A strict-correlation bound on the ground state of four electrons hopping on 11 sites of a triangular lattice

A finite lattice model has four spin-polarized electrons, at most one per site. Along two unit vectors at 60°, the sites are A (1,0), B (2,0), C (3,0), D (1,1), E (2,1), F (0,2), G (1,2), H (2,2), J (3,2), K (1,3), L (2,3):

  A B C
   D E
  F G H J
     K L

The Coulomb pair energy 100/r is rounded to w = 100, 58, 50, 38, 33, 29, 28 at squared distances r² = 1, 3, 4, 7, 9, 12, 13. A neutralizing background, −(4/11)Σ_j w_ij, gives the rounded site energies v = A −198, B −243, C −211, D −270, E −284, F −212, G −279, H −274, J −201, K −230, L −212. With n_i counting the particles on site i, the Hamiltonian is Ĥ = T + Σ v_i n_i + W, where W is the total repulsion and T hops with amplitude −t = −15 along the bonds AB, AD, BC, BD, BE, CE, DE, DF, DG, EG, EH, FG, GH, GK, HJ, HK, HL, JL, KL. E₀ is its lowest eigenvalue.

Bounds are rounded outwards (lower ones down, upper ones up). Gaps come from the printed numbers.

The pair energies are
    B   C   D   E   F   G   H   J   K   L
A 100  50 100  58  58  50  38  29  33  28
B     100 100 100  50  58  50  38  38  33
C          58 100  38  50  58  50  38  38
D             100 100 100  58  38  50  38
E                  58 100 100  58  58  50
F                     100  50  33  58  38
G                         100  50 100  58
H                             100 100 100
J                                  58 100
K                                     100

Upper bounds. Without hopping, the best configuration (list of occupied sites) is CDGL, with repulsion 58 + 50 + 38 + 100 + 38 + 58 = 342 and site energy −972, so E₀ ≤ −630. A trial vector from diagonalizing 330 states gives E₀ ≤ −723.08, with ⟨n⟩ = A 0.41, B 0.35, C 0.42, D 0.40, E 0.39, F 0.24, G 0.56, H 0.28, J 0.28, K 0.17, L 0.51 (rounding makes them total 4.01). Gaps are relative to the 93.08 that hopping gains.

Lower bounds. For any potential u, Ĥ = (T + Σ (v_i + u_i) n_i) + (W − Σ u_i n_i). The first part describes free fermions, and is at least the sum of its lowest filled levels, which are rounded down here. The second is classical, and is at least its minimum over the 330 configurations.
1. Take u = 0. The filled levels sum to −326.37 − 287.79 − 274.90 − 258.66 = −1147.72. The classical minimum is 250, at ACFL. So E₀ ≥ −897.72 (gap 188%).
2. Take u = −v, which leaves bare hopping. The filled levels sum to −58.69 − 38.31 − 19.25 − 10.31 = −126.56. The classical minimum is 342 − 972 = −630, at CDGL. So E₀ ≥ −756.56 (gap 36%).
3. Take the mean field of the trial occupations, Σ_{j≠i} w_ij ⟨n_j⟩, rounded and shifted: u = (11, 66, 23, 86, 102, 40, 65, 96, 21, 63, 0). The filled levels sum to −249.49 − 228.36 − 212.56 − 197.67 = −888.08. The classical minimum is 346 − 265 = 81, at BFHK. So E₀ ≥ −807.08 (gap 90%).
4. Maximize over u, which is Kohn–Sham theory with the strictly correlated functional, and round: u = (3, 43, 11, 72, 82, 18, 73, 73, 1, 20, 0). The filled levels sum to −261.26 − 241.79 − 220.35 − 210.09 = −933.49. The classical minimum is 346 − 160 = 186, at ACGH (tied with AEFH, AEGJ, AEGL, BDJK, BEFL, BFHJ, CDGL and CDHK). So E₀ ≥ −747.49 (gap 26%).

Before u is rounded, mixtures of the free ground states and of the classical minima share one density, A 0.35, B 0.38, C 0.39, D 0.41, E 0.42, F 0.24, G 0.49, H 0.30, J 0.23, K 0.27, L 0.51 (uncertified; rounding makes them total 3.99). The determinant of the filled levels is itself a trial state, with energy at most −714.6. The gap of 24.41 has two sources: the trial vector lies 5.97 above step 4's sum of levels and 18.44 above its classical minimum. Eight of the vector's likeliest configurations are
configuration | repulsion W | Σu | W − Σu above its minimum | probability
CDGL | 58 + 50 + 38 + 100 + 38 + 58 = 342 | 156 | 0 | 0.057
ACGL | 50 + 50 + 28 + 50 + 38 + 58 = 274 | 87 | 1 | 0.052
AEGL | 58 + 50 + 28 + 100 + 50 + 58 = 344 | 158 | 0 | 0.050
CDGJ | 58 + 50 + 50 + 100 + 38 + 50 = 346 | 157 | 3 | 0.027
ACGH | 50 + 50 + 38 + 50 + 58 + 100 = 346 | 160 | 0 | 0.025
DEGL | 100 + 100 + 38 + 100 + 50 + 58 = 446 | 227 | 33 | 0.024
AEGJ | 58 + 50 + 29 + 100 + 58 + 50 = 345 | 159 | 0 | 0.024
BEFL | 100 + 50 + 33 + 58 + 50 + 38 = 329 | 143 | 0 | 0.023

Changing the hopping, with u optimized anew and each gap relative to that hopping's gain:
t | E₀ ≥, with u = 0 | E₀ ≥, best u | E₀ ≤ | gap
2 | −857.8 | −641.98 | −633.52 | 240%
5 | −861.8 | −665.62 | −648.63 | 91%
15 | −897.8 | −747.49 | −723.08 | 26%
20 | −926.0 | −789.13 | −763.43 | 19%
50 | −1148.4 | −1041.16 | −1012.52 | 7.5%
200 | −2396.8 | −2305.41 | −2275.35 | 1.8%